Temple's inequality for a linear rotor in an axial field

(a) A linear rotor has H = L² + V with V = (1/2) cos²θ + 2 cos⁴θ, in units of its rotational constant. E₀ is its lowest energy with L_z = 1. Enclose E₀ from the mean and variance of H in simple states, with a proved bound on the next level.
(b) As in (a), with V = (1/2) cos²θ + 9 cos⁴θ.

Bounds are rounded outwards (lower ones down, upper ones up), and energy variances are rounded up. Gaps and percentages come from the rounded numbers as printed.

(a) Writing ψ = f(θ) sin θ e^(iϕ) turns H into −∇² + V on f, where ∇²f = f″ + 3f′ cot θ, with weight sin³θ, and V gains the constant 2. With c = cos θ ∈ [−1, 1] and the constant 2 included, V = 2c⁴ + c²/2 + 2.

Let E₁ be the next level in this sector. Without V, level n is n(n + 3). Since
  V − 2 = 2c⁴ + c²/2 ≥ 0
min–max gives E₁ ≥ 4 + 2 = 6.

If E₁ ≥ ρ, then (H − E₀)(H − ρ) ≥ 0, so a state of mean energy η < ρ and variance σ² gives Temple's bounds η − σ²/(ρ − η) ≤ E₀ ≤ η. Take ρ = 6.

For f = 1 − c²/6, (H − 2)f = −c⁶/3 + 23c⁴/12 − 7c²/6 + 1/3. Averaging over the normalized measure, ⟨cⁿ⁺²⟩/⟨cⁿ⟩ = (n + 1)/(n + 5) and odd moments vanish, so ⟨c²⟩ = 1/5, ⟨c⁴⟩ = 3/35, ⟨c⁶⟩ = 1/21, ⟨c⁸⟩ = 1/33, ⟨c¹⁰⟩ = 3/143 and ⟨c¹²⟩ = 1/65. Then
  ‖f‖² = ⟨c⁴/36 − c²/3 + 1⟩ = 1/420 − 1/15 + 1 = 131/140
  (f, (H − 2)f) = ⟨c⁸/18 − 47c⁶/72 + 19c⁴/9 − 11c²/9 + 1/3⟩ = 1/594 − 47/1512 + 19/105 − 11/45 + 1/3 = 1333/5544
  ‖(H − 2)f‖² = ⟨c¹²/9 − 23c¹⁰/18 + 641c⁸/144 − 169c⁶/36 + 95c⁴/36 − 7c²/9 + 1/9⟩ = 1/585 − 23/858 + 641/4752 − 169/756 + 19/84 − 7/45 + 1/9 = 99/1456
so η = 2 + (1333/5544)/(131/140) = 58541/25938 and σ² = (99/1456)/(131/140) − (6665/25938)² < 0.00664. Thus E₀ ≥ 58541/25938 − 0.00664/(6 − 58541/25938) > 2.25518.

So 2.25518 ≤ E₀ ≤ 2.25696, a gap of 0.079% of the height above the bottom of the well. Numerically (uncertified) E₀ ≈ 2.256727. On the same scale the lower bound misses it by 0.069%, and the upper by 0.010%. With the numerical E₁ ≈ 6.670 for ρ, this state would give about 2.255454 (uncertified).

(b) With c = cos θ ∈ [−1, 1] and the constant 2 included, V = 9c⁴ + c²/2 + 2.

Without V, level n is n(n + 3). Since
  V − 2 = 9c⁴ + c²/2 ≥ 0
min–max gives E₁ ≥ 4 + 2 = 6.

Take ρ = 6.

For f = 1 − c²/2, (H − 3)f = −9c⁶/2 + 35c⁴/4 − 4c². Averaging over the normalized measure, ⟨cⁿ⁺²⟩/⟨cⁿ⟩ = (n + 1)/(n + 5) and odd moments vanish, so ⟨c²⟩ = 1/5, ⟨c⁴⟩ = 3/35, ⟨c⁶⟩ = 1/21, ⟨c⁸⟩ = 1/33, ⟨c¹⁰⟩ = 3/143 and ⟨c¹²⟩ = 1/65. Then
  ‖f‖² = ⟨c⁴/4 − c² + 1⟩ = 3/140 − 1/5 + 1 = 23/28
  (f, (H − 3)f) = ⟨9c⁸/4 − 71c⁶/8 + 43c⁴/4 − 4c²⟩ = 3/44 − 71/168 + 129/140 − 4/5 = −2153/9240
  ‖(H − 3)f‖² = ⟨81c¹²/4 − 315c¹⁰/4 + 1801c⁸/16 − 70c⁶ + 16c⁴⟩ = 81/260 − 945/572 + 1801/528 − 10/3 + 48/35 = 26071/240240
so η = 3 + (−2153/9240)/(23/28) = 20617/7590 and σ² = (26071/240240)/(23/28) − (2153/7590)² < 0.0517. Thus E₀ ≥ 20617/7590 − 0.0517/(6 − 20617/7590) > 2.7005.

So 2.7005 ≤ E₀ ≤ 2.7164, a gap of 0.59% of the height above the bottom of the well. Numerically (uncertified) E₀ ≈ 2.71413. On the same scale the lower bound misses it by 0.50%, and the upper by 0.084%. With the numerical E₁ ≈ 8.087 for ρ, this state would give about 2.70671 (uncertified).